The mean radius and mean inverse radius of a valence electron in Hellmann's pseudopotential, for l = 2

One particle moves in the 3D continuum with H = −½∇² + V, where V = −1/r + 2 exp(−r/2)/r. Its lowest state with angular momentum l = 2 is ψ, with energy E₀. Enclose the mean radius ⟨r⟩ and the mean inverse radius ⟨1/r⟩, using trial functions that are r² exp(−κr) times a polynomial of n terms. Bounds are rounded outwards. Widths are taken from the printed bounds; other table entries, intermediate steps and diagnostics use unrounded values.

The bound τ is rounded up, except where it multiplies another number. The table's energies E are rounded up too.

The core term is positive, so V ≥ −1/r, and the second l = 2 level is at least that Coulomb problem's, β = −1/32.

Take the radial trial function φ = g = r² exp(−r/4). Averages over the density g²r² are [rᵏ exp(−μr)] = (1/92160)(k + 6)!/(1/2 + μ)^(k + 7). Hφ = hg, with h = −1/(4r) − 1/32 + 2 exp(−r/2)/r. So E = [h] = −1/48 − 1/32 + 1/384 = −19/384 ≈ −0.049479, and [h²] = 1/1920 + 1/768 + 1/1024 − 1/3840 − 1/6144 + 1/7290 = 18763/7464960 ≈ 0.00251348, which before rounding leaves the variance σ² ≈ 6.5288×10⁻⁵. By Temple and Eckart, φ's angle to ψ has tan θ ≤ τ = σ/(β − E) = 0.0080801/0.018229 ≈ 0.4433.

A small angle alone does not bound an unbounded A. But expanding ⟨ψ|A|φ⟩ about either state shows that their means differ by at most τ(Δ + Δ_ψ), where Δ and Δ_ψ are the standard deviations of A in φ and ψ. For A = r, φ has ⟨A⟩ = 14 and ⟨A²⟩ = 224, so Δ = 5.292. The gap limits ψ's spread: Aψ's excited part has the energy ½⟨A′²⟩, so Δ_ψ² ≤ ⟨A′²⟩/(2(β − E)) ≤ 5.238². So ⟨A⟩ ≤ 14.00 + 0.4433×(5.292 + 5.238) ≈ 18.67. From below, A ≥ 0 is enough (Weinhold): ⟨A⟩ ≥ ⟨ψ|A|φ⟩²/14.00 ≥ (14.00 − 0.4433×5.292)²/(14.00(1 + τ²)) ≈ 8.108.

For A = 1/r, φ has ⟨A⟩ = 1/12 ≈ 0.08333 and ⟨A²⟩ = 1/120, so Δ = 0.03727. For l = 2, the kinetic energy T obeys T/2 − 1/r ≥ −1/9, so T ≤ 2(H + 1/9), and Hardy's 1/r² ≤ 8T/25 gives Δ_ψ² ≤ 0.03944 − ⟨A⟩² ≤ 0.1935², with the lower bound found next. So ⟨A⟩ ≤ 0.08333 + 0.4433×(0.03727 + 0.1935) ≈ 0.1857. From below, A ≥ 0 is enough (Weinhold): ⟨A⟩ ≥ ⟨ψ|A|φ⟩²/0.08333 ≥ (0.08333 − 0.4433×0.03727)²/(0.08333(1 + τ²)) ≈ 0.04477.

Each row takes the round κ with the least τ, in a range set by a numerical estimate of ⟨r⟩, with round coefficients up to n = 2 and Ritz vectors beyond, all evaluated in exact rationals. The times leave out the search:
n | κ | ms | E | σ | τ | ⟨r⟩ in φ | in ψ | ⟨1/r⟩ in φ | in ψ
1 | 1/4 | 0.9 | −0.0494791 | 0.00808 | 0.444 | 14.00 | [8.1, 18.7] | 0.08333 | [0.044, 0.186]
2 | 3/8 | 0.9 | −0.0504381 | 0.00140 | 0.0730 | 11.77 | [11.1, 12.5] | 0.09611 | [0.090, 0.112]
3 | no smaller τ found | – | – | – | – | – | – | – | –
4 | 3/8 | 3 | −0.0504890 | 0.000684 | 0.0356 | 12.12 | [11.80, 12.46] | 0.09383 | [0.091, 0.102]
6 | 2/5 | 5 | −0.0504891 | 0.000467 | 0.0243 | 12.12 | [11.90, 12.35] | 0.09383 | [0.0919, 0.0990]
8 | 1/2 | 8 | −0.0504892 | 9.94×10⁻⁵ | 0.00517 | 12.121 | [12.076, 12.169] | 0.09384 | [0.0934, 0.0950]
12 | 1/2 | 20 | −0.0504892 | 3.67×10⁻⁶ | 0.000191 | 12.1209 | [12.1192, 12.1227] | 0.093835 | [0.093820, 0.093876]

The last intervals are 0.029% and 0.060% of their middles wide. Finite differences (uncertified) give ⟨r⟩ = 12.12 and ⟨1/r⟩ = 0.09383, and the rest of the spectrum from −0.0289, so β keeps 89% of the gap. The worked φ's true tan θ is 0.21, against 0.45. For ⟨r⟩, the true Δ_ψ is 4.24, against the last row's bound of 5.10.